The mean square radius and mean inverse radius of a valence electron in Hellmann's pseudopotential, for l = 0

One particle moves in the 3D continuum with H = −½∇² + V, where V = −1/r + exp(−4r)/(2r). Its lowest state with angular momentum l = 0 is ψ, with energy E₀. Enclose the mean square radius ⟨r²⟩ and the mean inverse radius ⟨1/r⟩, using trial functions that are exp(−κr) times a polynomial of n terms. Bounds are rounded outwards. Widths are taken from the printed bounds; other table entries, intermediate steps and diagnostics use unrounded values.

The bound τ is rounded up, except where it multiplies another number. The table's energies E are rounded up too.

The core term is positive, so V ≥ −1/r, and the second l = 0 level is at least that Coulomb problem's, β = −1/8.

Take the radial trial function φ = (1 + r/2)g, with g = exp(−6r/5). Averages over the density g²r² are [rᵏ exp(−μr)] = (864/125)(k + 2)!/(12/5 + μ)^(k + 3). Hφ = hg, with h = −3/(10r) − 1/50 − 9r/25 + (1/(2r) + 1/4) exp(−4r). The squared norm is 1 + 5/4 + 25/48 = 133/48, while [(1 + r/2)h] = −9/25 − 17/100 − 37/80 − 3/8 + 27/320 + 27/1024 + 405/131072 ≈ −1.25367 and [h²] ≈ 0.584250. So E ≈ −0.45245, which before rounding leaves the variance σ² ≈ 0.0061446. By Temple and Eckart, φ's angle to ψ has tan θ ≤ τ = σ/(β − E) = 0.078387/0.32745 ≈ 0.2394.

A small angle alone does not bound an unbounded A. But expanding ⟨ψ|A|φ⟩ about either state shows that their means differ by at most τ(Δ + Δ_ψ), where Δ and Δ_ψ are the standard deviations of A in φ and ψ. For A = r², φ has ⟨A⟩ = 10525/3192 ≈ 3.297 and ⟨A²⟩ = 1428125/57456, so Δ = 3.739. The gap limits ψ's spread: Aψ's excited part has the energy ½⟨A′²⟩, so Δ_ψ² ≤ ⟨A′²⟩/(2(β − E)) = 6.108⟨r²⟩. The unknown X = ⟨r²⟩ then obeys X ≤ 4.192 + 0.5916√X, so X ≤ 5.592. From below, A ≥ 0 is enough (Weinhold): ⟨A⟩ ≥ ⟨ψ|A|φ⟩²/3.297 ≥ (3.297 − 0.2394×3.739)²/(3.297(1 + τ²)) ≈ 1.655.

For A = 1/r, φ has ⟨A⟩ = 603/665 ≈ 0.9068 and ⟨A²⟩ = 5196/3325, so Δ = 0.8605. For l = 0, the kinetic energy T obeys T/2 − 1/r ≥ −1, so T ≤ 2(H + 1), and Hardy's 1/r² ≤ 8T gives Δ_ψ² ≤ 8.761 − ⟨A⟩² ≤ 2.916², with the lower bound found next. So ⟨A⟩ ≤ 0.9068 + 0.2394×(0.8605 + 2.916) ≈ 1.811. From below, A ≥ 0 is enough (Weinhold): ⟨A⟩ ≥ ⟨ψ|A|φ⟩²/0.9068 ≥ (0.9068 − 0.2394×0.8605)²/(0.9068(1 + τ²)) ≈ 0.5122.

Each row takes the round κ with the least τ, in a range set by a numerical estimate of ⟨r⟩, with round coefficients up to n = 2 and Ritz vectors beyond, all evaluated in exact rationals. The times leave out the search:
n | κ | ms | E | σ | τ | ⟨r²⟩ in φ | in ψ | ⟨1/r⟩ in φ | in ψ
1 | 3/4 | 0.4 | −0.440857 | 0.112 | 0.355 | 5.333 | [1.5, 10.6] | 0.7500 | [0.27, 2.08]
2 | 6/5 | 0.8 | −0.452451 | 0.0784 | 0.240 | 3.297 | [1.65, 5.60] | 0.9068 | [0.51, 1.82]
3 | no smaller τ found | – | – | – | – | – | – | – | –
4 | 3/2 | 2 | −0.452980 | 0.0136 | 0.0414 | 3.523 | [3.19, 3.90] | 0.8901 | [0.82, 1.05]
6 | 8/5 | 5 | −0.453058 | 0.00270 | 0.00822 | 3.575 | [3.50, 3.65] | 0.8888 | [0.874, 0.919]
8 | 8/5 | 8 | −0.453060 | 0.000125 | 0.000382 | 3.5780 | [3.5747, 3.5814] | 0.8887 | [0.8880, 0.8902]
12 | 4/3 | 13 | −0.453060 | 9.26×10⁻⁵ | 0.000283 | 3.5780 | [3.5756, 3.5806] | 0.8887 | [0.8882, 0.8898]

The last intervals are 0.14% and 0.18% of their middles wide. Finite differences (uncertified) give ⟨r²⟩ = 3.578 and ⟨1/r⟩ = 0.8887, and the rest of the spectrum from −0.119, so β keeps 98% of the gap. The worked φ's true tan θ is 0.037, against 0.24. For ⟨r²⟩, the true Δ_ψ is 4.26, against the last row's bound of 4.68.